The spin of five strongly repelling electrons on a seven-site cluster with nine bonds

The seven sites have one orbital each, and the nine bonds are 1–2–3–4–5, 6–7, 1–7, 2–4, 2–5 and 2–6. The Hamiltonian is H = −t Σ hᵢⱼ + U Σ nᵢ↑nᵢ↓, where hᵢⱼ = Σσ (c†ᵢσ cⱼσ + h.c.) hops along a bond. Here t = 1, so energies are in units of t.

This finite Hubbard model holds five electrons, and E(S) is its lowest energy with total spin S. Which spin does the ground state have at large U, and from which U on can that be proved?

Each U that suffices for the proof is rounded up, as are bounds marked ≤. Ratios come from the printed numbers.

The one-electron levels are −2.8951, −1.4142, 0 (twice), 0.6027, 1.4142 and 2.2924. The fully polarized state fills the lowest five, for an energy of −3.7066 at any U. Let T be the hopping, P project on states with no doubly occupied site, and Q = 1 − P. At U = ∞ only PTP is left.

S | multiplets in P | in Q | lowest of T | lowest of PTP
1/2 | 105 | 385 | −8.6186 | −4.1331
3/2 | 84 | 140 | −7.2044 | −4.0913
5/2 | 21 | 0 | −3.7066 | −3.7066

The doublet wins at U = ∞, and since that state feels no repulsion, its energy E* ≈ −4.1331 is an upper bound at every U. For another spin, let γ be the height of PTP above E*, and κ the depth of T below E*, so that Q(H − E*)Q ≥ U − κ. With B = QTP, the Schur complement shows that this spin lies above E* once U > κ + ‖B(PTP − E*)⁻¹B†‖, and more crudely once U > κ + ‖B‖²/γ. For S = 3/2 the crude value is about 3.0713 + 14.29/0.0418. Keeping all of QHQ gives the exact U at which the spin passes E*. Each value is rounded up and verified (0.04 s in all), and covers every larger U. S = 5/2 has no states in Q, and stays above E*.

S | κ | γ | ‖B‖² | U that suffices: crude | with the resolvent | with all of QHQ
3/2 | 3.0713 | 0.0418 | 14.29 | 345 | 246 | 241

So the ground state is a doublet for every U ≥ 241. The crude test asks for 1.43 times that, and the resolvent for 1.02 times. The doublet's own energy is lower at finite U, and an upper bound found at one U holds for all smaller U. Using it in place of E* extends the proof a step at a time.

from U | E(1/2) ≤ | first other spin to reach it | proved down to U
241 | −4.1744 | 3/2 | 122
122 | −4.2178 | 3/2 | 80
80 | −4.2810 | 3/2 | 53.4
53.4 | −4.3714 | 3/2 | 36.1
36.1 | −4.4989 | 3/2 | 24.6
24.6 | −4.6767 | 3/2 | 16.8
16.8 | −4.9217 | 3/2 | 11.4
11.4 | −5.2542 | 3/2 | 7.44

Together these prove S = 1/2 for all U ≥ 7.44, where we stop. Uncertified values of E(S) − E*, for the spins that depend on U, are:

U | S = 1/2 | S = 3/2
10 | −1.253 | −0.880
20 | −0.667 | −0.455
50 | −0.257 | −0.161
100 | −0.111 | −0.059
200 | −0.050 | −0.009
500 | −0.020 | 0.022
1000 | −0.010 | 0.032

Other electron numbers N < 7 go the same way. Near ties at U = ∞ are left undecided.

N | E* | other S | κ | γ | ‖B‖² | U with the resolvent | with all of QHQ
2 | −4.5771 (S = 0) | 1 | −0.2678 | 0.2678 | 0.00 | 0 | 0
3 | −5.2567 (S = 1/2) | 3/2 | −0.9474 | 0.9474 | 0.00 | 0 | 0
4 | −5.2736 (S = 0) | 1 | 1.9308 | 0.2113 | 13.90 | 45.3 | 39.8
4 | the same | 2 | −0.9643 | 0.9643 | 0.00 | 0 | 0
6 | −2.707 (S = 1 or 2, within 0.01) | – | – | – | – | – | –